A strict-correlation bound on the ground state of four electrons hopping on 10 sites of a square lattice

A finite lattice model has four spin-polarized electrons, at most one per site. The sites are A (0,0), B (0,1), C (1,1), D (2,1), E (3,1), F (1,2), G (2,2), H (3,2), J (2,3), K (3,3):

  A
  B C D E
    F G H
      J K

The softened Coulomb pair energy 500/√(r² + 4) is rounded to w = 224, 204, 177, 167, 144, 139, 134, 121, 107 at squared distances r² = 1, 2, 4, 5, 8, 9, 10, 13, 18. With n_i counting the particles on site i, the Hamiltonian is Ĥ = T + W, where W is the total repulsion and T hops with amplitude −t = −50 along the bonds AB, BC, CD, CF, DE, DG, EH, FG, GH, GJ, HK, JK. E₀ is its lowest eigenvalue.

Bounds are rounded outwards (lower ones down, upper ones up). Gaps come from the printed numbers.

The pair energies are
    B   C   D   E   F   G   H   J   K
A 224 204 167 134 167 144 121 121 107
B     224 177 139 204 167 134 144 121
C         224 177 224 204 167 167 144
D             224 204 224 204 177 167
E                 167 204 224 167 177
F                     224 177 204 167
G                         224 224 204
H                             204 224
J                                 224

Upper bounds. Without hopping, the best configuration (list of occupied sites) is ABEK, with repulsion 224 + 134 + 107 + 139 + 121 + 177 = 902, so E₀ ≤ 902. A trial vector from diagonalizing 210 states gives E₀ ≤ 698.95, with ⟨n⟩ = A 0.75, B 0.33, C 0.35, D 0.21, E 0.63, F 0.32, G 0.17, H 0.30, J 0.36, K 0.58. Gaps are relative to the 203.05 that hopping gains.

Lower bounds. For any potential u, Ĥ = (T + Σ u_i n_i) + (W − Σ u_i n_i). The first part describes free fermions, and is at least the sum of its lowest filled levels, which are rounded down here. The second is classical, and is at least its minimum over the 210 configurations.
1. Take u = 0. The filled levels sum to −135.57 − 85.12 − 50.00 − 43.34 = −314.03. The classical minimum is 902, at ABEK. So E₀ ≥ 587.97 (gap 55%).
2. Take the mean field of the trial occupations, Σ_{j≠i} w_ij ⟨n_j⟩, rounded and shifted: u = (0, 142, 201, 243, 88, 196, 263, 190, 149, 68). The filled levels sum to −17.11 + 18.20 + 60.68 + 105.37 = 167.14. The classical minimum is 1130 − 838 = 292, at BDGH. So E₀ ≥ 459.14 (gap 118%).
3. Maximize over u, which is Kohn–Sham theory with the strictly correlated functional, and round: u = (0, 46, 86.5, 96.5, 45, 69.5, 112, 60, 41, 8.5). The filled levels sum to −70.85 − 42.22 − 13.27 + 10.92 = −115.42. The classical minimum is 1014 − 218 = 796, at ABGH (tied with ADGK, AEFK, AEGJ and BCEK). So E₀ ≥ 680.58 (gap 9.0%).

Before u is rounded, mixtures of the free ground states and of the classical minima share one density, A 0.70, B 0.35, C 0.32, D 0.23, E 0.57, F 0.34, G 0.20, H 0.35, J 0.38, K 0.58 (uncertified; rounding makes them total 4.02). The determinant of the filled levels is itself a trial state, with energy at most 702.4. The gap of 18.37 has two sources: the trial vector lies 2.50 above step 3's sum of levels and 15.87 above its classical minimum. Eight of the vector's likeliest configurations are
configuration | repulsion W | Σu | W − Σu above its minimum | probability
ACEK | 204 + 134 + 107 + 177 + 144 + 177 = 943 | 140 | 7 | 0.086
AEFK | 134 + 167 + 107 + 167 + 177 + 167 = 919 | 123 | 0 | 0.086
ACEJ | 204 + 134 + 121 + 177 + 167 + 167 = 970 | 172.5 | 1.5 | 0.052
AEFJ | 134 + 167 + 121 + 167 + 167 + 204 = 960 | 155.5 | 8.5 | 0.040
AEGK | 134 + 144 + 107 + 204 + 177 + 204 = 970 | 165.5 | 8.5 | 0.035
ACHK | 204 + 121 + 107 + 167 + 144 + 224 = 967 | 155 | 16 | 0.034
BEFK | 139 + 204 + 121 + 167 + 177 + 167 = 975 | 169 | 10 | 0.033
ACHJ | 204 + 121 + 121 + 167 + 167 + 204 = 984 | 187.5 | 0.5 | 0.032

Changing the hopping, with u optimized anew and each gap relative to that hopping's gain:
t | E₀ ≥, with u = 0 | E₀ ≥, best u | E₀ ≤ | gap
5 | 870.5 | 898.14 | 898.89 | 24%
15 | 807.7 | 869.73 | 875.42 | 21%
50 | 587.9 | 680.58 | 698.95 | 9.0%
100 | 273.9 | 379.86 | 401.50 | 4.3%
300 | −982.1 | −862.57 | −839.16 | 1.3%